Frustrating spins 1/2 on an 11-site fragment of the face-centred cubic lattice

All 11 sites have spin s = 1/2. H = Σ J Sᵢ·Sⱼ over 22 bonds:
J = 1 on 1–6, 2–7, 3–6, 3–7, 3–8, 4–6, 5–7, 6–9, 6–11, 7–10, 7–11, 8–11
J = x on 1–3, 1–4, 2–3, 2–5, 4–9, 5–10, 6–8, 7–8, 9–11, 10–11
As x rises from 0, bound the first point x* at which the ground state's total spin changes.

Bounds are rounded outwards (lower ones down, upper ones up), and the intercepts and slopes of the states' lines are rounded up. Percentages come from the printed bounds.

Write H = A + xB. For x ≤ 0, Lieb–Mattis applies to the sublattices {1…5,9,10,11} and {6,7,8}, of spins 8×1/2 = 4 and 3×1/2 = 3/2, so S = 5/2. Let E be the lowest energy with S = 5/2, and F that of the other 5 sectors. Certified diagonalization (<0.1 s) gives, at x = 0:
S | multiplets | energy ≥ | slope ⟨B⟩ ≤
1/2 | 132 | −3.923 | 1.521
3/2 | 165 | −4.116 | 1.857
5/2 | 110 | −4.299 | 2.202
7/2 | 44 | −3.081 | 1.828
9/2 | 10 | −0.367 | 2.190
11/2 | 1 | 2.999 | 2.501

Split B into solvable pieces, with S(…) summing spins:
  S₁·S(3,4) ≥ −(1/2)×(1 + 1) = −1; likewise S₂·S(3,5), S₉·S(4,11) and S₁₀·S(5,11)
  S₈·S(6,7) ≥ −(1/2)×(1 + 1) = −1
So B ≥ −4×1 − 1 = −5. By Weyl, F ≥ −4.116 − 5x while E's state at x = 0 gives E ≤ −4.298 + 2.202x, so x* ≥ 0.182/7.202 ≥ 0.0252.

E and F are concave, so they lie above their chords and below their states' lines ⟨A⟩ + x⟨B⟩. The spin holds while one of E's lines is under F's chords, and has changed once one of F's lines is under E's chords. A coarse scan first finds the spin changed at x = 0.5, so start there.
x = 0.5: E ≥ −3.314 with line −4.071 + 1.515x, and F ≥ −3.966 (S = 1/2) with line −3.156 − 1.618x.
  −4.298 + 2.202x minus F's chord is −0.182 at 0 and 0.769 at 0.5, so x* ≥ 0.5×0.182/0.951 ≥ 0.095.
  −3.156 − 1.618x minus E's chord is 1.143 at 0 and −0.651 at 0.5, so x* ≤ 0.5×1.143/1.794 ≤ 0.32.
x = 0.2: E ≥ −3.87 with line −4.283 + 2.07x, and F ≥ −3.77 (S = 3/2) with line −4.053 + 1.419x.
  [0, 0.2] is safe: at worst, at 0.2, −3.869 < −3.770.
  −4.283 + 2.07x minus F's chord is −0.099 at 0.2 and 0.718 at 0.5, so x* ≥ 0.2 + 0.3×0.099/0.817 ≥ 0.236.
  −3.156 − 1.618x minus E's chord is 0.3904 at 0.2 and −0.651 at 0.5, so x* ≤ 0.2 + 0.3×0.3904/1.0414 ≤ 0.313.
x = 0.35: E ≥ −3.573 with line −4.231 + 1.884x, and F ≥ −3.744 (S = 1/2) with line −3.271 − 1.348x.
  −4.283 + 2.07x minus F's chord is −0.099 at 0.2 and 0.1855 at 0.35, so x* ≥ 0.2 + 0.15×0.099/0.2845 ≥ 0.252.
  −3.271 − 1.348x minus E's chord is 0.3294 at 0.2 and −0.1698 at 0.35, so x* ≤ 0.2 + 0.15×0.3294/0.4992 ≤ 0.299.
x = 0.28: E ≥ −3.708 with line −4.263 + 1.985x, and F ≥ −3.688 (S = 3/2) with line −3.87 + 0.653x.
  [0.2, 0.28] is safe: at worst, at 0.28, −3.707 < −3.688.
  −4.263 + 1.985x minus F's chord is −0.0192 at 0.28 and 0.17575 at 0.35, so x* ≥ 0.28 + 0.07×0.0192/0.19495 ≥ 0.2868.
  −3.87 + 0.653x minus E's chord is 0.02084 at 0.28 and −0.06845 at 0.35, so x* ≤ 0.28 + 0.07×0.02084/0.08929 ≤ 0.2964.
x = 0.3: E ≥ −3.6682 with line −4.2556 + 1.9585x, and F ≥ −3.6793 (S = 3/2) with line −3.7165 + 0.1244x.
  −4.2556 + 1.9585x minus F's chord is −0.01922 at 0.28 and 0.01125 at 0.3, so x* ≥ 0.28 + 0.02×0.01922/0.03047 ≥ 0.2926.
  −3.7165 + 0.1244x minus E's chord is 0.026332 at 0.28 and −0.01098 at 0.3, so x* ≤ 0.28 + 0.02×0.026332/0.037312 ≤ 0.2942.
x = 0.293: E ≥ −3.682 with line −4.2584 + 1.9678x, and F ≥ −3.6802 (S = 3/2) with line −3.7206 + 0.1383x.
  [0.28, 0.293] is safe: at worst, at 0.293, −3.6818 < −3.6802.
  −4.2584 + 1.9678x minus F's chord is −0.0016346 at 0.293 and 0.01124 at 0.3, so x* ≥ 0.293 + 0.007×0.0016346/0.0128746 ≥ 0.2938.
  −3.7206 + 0.1383x minus E's chord is 0.0019219 at 0.293 and −0.01091 at 0.3, so x* ≤ 0.293 + 0.007×0.0019219/0.0128319 ≤ 0.2941.

So 0.2938 ≤ x* ≤ 0.2941. The width is 0.10% of the lower end, and Weyl's bound reached 8.6% of that end. To first order in x, S = 3/2 would cross at (−4.116 + 4.299)/(2.202 − 1.857) ≈ 0.530. Classical spins start to cant near 0.271. Further diagonalization finds a ground state with S = 3/2 at x = 0.295; S = 1/2 at x = 0.5, 1, 1.5, 2, 3, 5 and 10.